The first gap of a non-separable three-dimensional optical lattice, without searching the zone

An atom in the infinite continuum has H = −(∂x² + ∂y² + ∂z²) + V, of period 2π in each coordinate, with

V = −1.5 C₁ − 2.5 C₂ − 1.5 C₃ + C₄ − 0.6 C₅ − 0.8 C₆
C₁ = cos x
C₂ = cos y
C₃ = cos z
C₄ = cos x cos y
C₅ = cos x cos z
C₆ = cos 2y cos 2z

All quantities are dimensionless, and Eₙ(k) is the nth Bloch level. Bound Δ = min E₂(k) − max E₁(k).

Bounds are rounded outwards (lower ones down, upper ones up). Percentages and bounds on Δ come from the printed numbers.

First compare with separable potentials. For factors in [−1, 1], a product falls short of 1 by at most the sum of their shortfalls, and is at most the mean of their squares. Both bounds are exact at the origin:

−1 + cos x + cos y ≤ C₄ ≤ 1/2 + (1/4) cos 2x + (1/4) cos 2y
−1 + cos x + cos z ≤ C₅ ≤ 1/2 + (1/4) cos 2x + (1/4) cos 2z
−1 + cos 2y + cos 2z ≤ C₆ ≤ 1/2 + (1/4) cos 4y + (1/4) cos 4z
V ≥ V₋ = −1.7 − 0.5 cos x − 0.15 cos 2x − 1.5 cos y − 0.2 cos 4y − 1.5 cos z − 0.15 cos 2z − 0.2 cos 4z
V ≤ V₊ = 1.9 − 2.1 cos x + 0.25 cos 2x − 2.5 cos y − 0.55 cos 2y − 2.1 cos z − 0.8 cos 2z

Their bands are sums of one-dimensional bands, whose edges are periodic or antiperiodic levels. Leaving out the constants:

axis | V₋: band 1 starts above | V₋: band 2 starts above | V₊: band 1 ends below
x | −0.128 | 0.480 | −1.062
y | −0.712 | 0.634 | −1.673
z | −0.755 | 0.684 | −1.461

So E₁ ≤ 1.9 − 1.062 − 1.673 − 1.461 = −2.296 and, exciting along x, E₂ ≥ −1.7 + 0.48 − 0.712 − 0.755 = −2.687. These bounds overlap, so they don't decide whether there is a gap.

Next put walls at x, y, z = ±π. Every Bloch state is allowed by free (Neumann) walls, and every state within hard (Dirichlet) walls obeys any Bloch condition. So at all k, E₂ is at least the second free level N₂, and E₁ at most the first hard level D₁. The box's states separate by parity. Term by term V ≥ −(1.5×1 + 2.5×1 + 1.5×1 + 1×1 + 0.6×1 + 0.8×1) = −7.9, and subdividing the cell proves V ≥ v = −5.91.

The factor cosⁿ(x/2) vanishes on the walls, and has ⟨−∂x²⟩ = n²/(8n − 4) and ⟨cos hx⟩ = n!²/[(n − h)!(n + h)!]. The product with n = 2, 3 and 3 has kinetic energy 1/3 + 9/20 + 9/20, and ⟨C₁⟩ = 2/3, ⟨C₂⟩ = 3/4, ⟨C₃⟩ = 3/4, ⟨C₄⟩ = 1/2, ⟨C₅⟩ = 1/2 and ⟨C₆⟩ = 9/100. So D₁ ≤ −2.638.

N₂ is the least of the second all-even free level and the other parities' lowest ones.

In large bases of sines and cosines, Ritz's method and a Schur complement, with V ≥ −5.91 on the omitted functions, give:

walls | first function | its energy | lowest level | second level
free | 1 | 0 | [−2.753, −2.752] | [−0.929, −0.928]
free | sin(z/2) | 1 | [−1.021, −1.020] | –
free | sin(y/2) | 1.5 | [−1.056, −1.055] | –
free | sin(x/2) | 1 | [−1.65307, −1.65306] | –
free | sin(y/2) sin(z/2) | 2.5 | [0.356, 0.357] | –
free | sin(x/2) sin(z/2) | 1.85 | [−0.232, −0.231] | –
free | sin(x/2) sin(y/2) | 2.75 | [0.415, 0.416] | –
free | sin(x/2) sin(y/2) sin(z/2) | 3.6 | [1.575, 1.576] | –
hard | cos(x/2) cos(y/2) cos(z/2) | −1.9 | [−2.71909, −2.71908] | –

So N₂ ≥ −1.65307, from the sin(x/2) level, D₁ ≤ −2.71908, and Δ ≥ 1.06601. Conversely, E₂ ≤ −1.65306 at k = (1/2, 0, 0) and E₁ ≥ −2.71909 at (1/2, 1/2, 1/2), so Δ ≤ 1.06603. Reflected in the walls, a box's states are Bloch states, and here the walls lose nothing within the precision. Smaller bases, with at least one function for each level, fall short of that upper bound on Δ as follows.

kinetic energy up to | free functions | N₂ ≥ | D₁ ≤ | Δ ≥ | relative shortfall | time
1 | 11 | −5.52 | −1.89 | −3.63 | 441% | 32 ms
2.5 | 35 | −3.63 | −1.89 | −1.74 | 263% | 87 ms
5 | 78 | −2.30 | −2.65 | 0.35 | 67% | 37 ms
10 | 184 | −1.665 | −2.711 | 1.046 | 1.9% | 42 ms
20 | 471 | −1.65317 | −2.71894 | 1.06577 | 0.024% | 75 ms

Moving one pair of walls to 0 and 2π gives N₂ ≥ −2.731 and D₁ ≤ −1.639 for x; N₂ ≥ −2.747 and D₁ ≤ −1.038 for y; N₂ ≥ −2.748 and D₁ ≤ −0.963 for z. Each of these fails to separate the bands.